Spectral gap of a quantum graph with 13 vertices and 19 wires

The wires are AJ, CD, CF, DF, EH, FI, HI of length 1; AB, AD, EL, GH, IJ, KM of length 2; BC, BE, CG, FG, IK, JK of length 3. The Hamiltonian is −d²/dx², with ψ continuous and outgoing slopes that add up to zero at each vertex, so λ₁ = 0. Bound the gap λ₂. How far does it rise when two vertices are merged?

Bounds are rounded outwards (lower ones down, upper ones up). Percentages and ratios come from the printed bounds.

Cutting EL or KM disconnects the graph, so rearrangement compares it only with an interval of the same length 37 (Nicaise): λ₂ ≥ π²/1369 ≥ 0.00720.

From above, take ψ linear on each wire, with A = 0, B = −2, C = −2, D = −1, E = −3, F = −1, G = −3, H = −2, I = 0, J = 2, K = 8, L = −4, M = 10.

wire | ℓ | ∫ψ′² | ∫ψ | ∫ψ²
AB | 2 | 2 | −2 | 8/3
AD | 2 | 1/2 | −1 | 2/3
AJ | 1 | 4 | 1 | 4/3
BC | 3 | 0 | −6 | 12
BE | 3 | 1/3 | −15/2 | 19
CD | 1 | 1 | −3/2 | 7/3
CF | 1 | 1 | −3/2 | 7/3
CG | 3 | 1/3 | −15/2 | 19
DF | 1 | 0 | −1 | 1
EH | 1 | 1 | −5/2 | 19/3
EL | 2 | 1/2 | −7 | 74/3
FG | 3 | 4/3 | −6 | 13
FI | 1 | 1 | −1/2 | 1/3
GH | 2 | 1/2 | −5 | 38/3
HI | 1 | 4 | −1 | 4/3
IJ | 2 | 2 | 2 | 8/3
IK | 3 | 64/3 | 12 | 64
JK | 3 | 12 | 15 | 84
KM | 2 | 2 | 18 | 488/3
all | 37 | 329/6 | −2 | 432

With its mean removed, λ₂ ≤ (329/6)/(432 − (−2)²/37) = 259/2040 ≤ 0.1270.

On all such functions, ∫ψ′² − 0.123∫ψ² has the diagonal (1.795, 0.8387, 2.339, 2.336, 1.587, 3.087, 0.8387, 2.336, 2.546, 1.587, 0.8387, 0.418, 0.418) and the off-diagonals −1.0205 for ℓ = 1, −0.541 for ℓ = 2 and −0.3948 for ℓ = 3. Of its pivots 1.80, 0.676, 2.11, 1.54, 1.30, 0.930, 0.017, −39.6, 6.18, 1.44, 0.755, 0.208, 0.0015, one is negative, so these functions' gap exceeds 0.123. The rest of a general ψ vanishes at the vertices, adds its energy without a cross term, and costs at least π²/9. By Cauchy–Schwarz, 1/λ₂ ≤ 1/0.123 + 9/π², so λ₂ ≥ 0.1105. Dividing the wires into equal elements, the same two arguments give:

length | nodes | lower | upper | width/upper | time
1 | 31 | 0.1157 | 0.1172 | 1.3% | 3 ms
1/2 | 68 | 0.11598 | 0.11633 | 0.30% | 6 ms
1/4 | 142 | 0.116030 | 0.116116 | 0.074% | 20 ms
1/8 | 290 | 0.116041 | 0.116064 | 0.020% | 80 ms

On a wire of length ℓ, a solution of energy k² is fixed by its end values, which allows an exact count. The number of levels below k² is Σ⌊kℓ/π⌋ plus the number of negative Gaussian pivots of the vertex matrix with diagonal Σ cot kℓ and off-diagonals −1/sin kℓ.

Here every kℓ is below π, so only the pivots count.

k | pivots, A to M | count
0.34065 | 5.29, 1.98, 6.17, 4.55, 3.80, 2.75, −0.0067, 896, 17.4, 4.20, 2.20, 0.619, 4.3×10⁻⁵ | 1
0.34066 | 5.29, 1.98, 6.17, 4.55, 3.80, 2.75, −0.0072, 839, 17.4, 4.20, 2.20, 0.619, −5.3×10⁻⁵ | 2

The count alone gives 0.1160424 ≤ λ₂ ≤ 0.1160493, and its lower bound is 16 times the first one.

Merging is one constraint, so the new gap lies between λ₂ and λ₃. The same count gives λ₃ ≤ 0.2043, and is repeated for eight of the 78 pairs, starting where the trial ψ differs most.

merged | trial ψ at its vertices | new λ₂ ≥ | new λ₂ ≤ | change of midpoint
L with M | −4, 10 | 0.16396 | 0.16397 | +41%
A with M | 0, 10 | 0.16387 | 0.16388 | +41%
J with L | 2, −4 | 0.12757 | 0.12759 | +9.9%
D with L | −1, −4 | 0.11761 | 0.11762 | +1.4%
C with I | −2, 0 | 0.12681 | 0.12682 | +9.3%
A with F | 0, −1 | 0.11889 | 0.11890 | +2.5%
E with H | −3, −2 | 0.11872 | 0.11873 | +2.3%
E with G | −3, −3 | 0.11607 | 0.11608 | +0.03%

Among these, the largest rise is 41%, for L with M.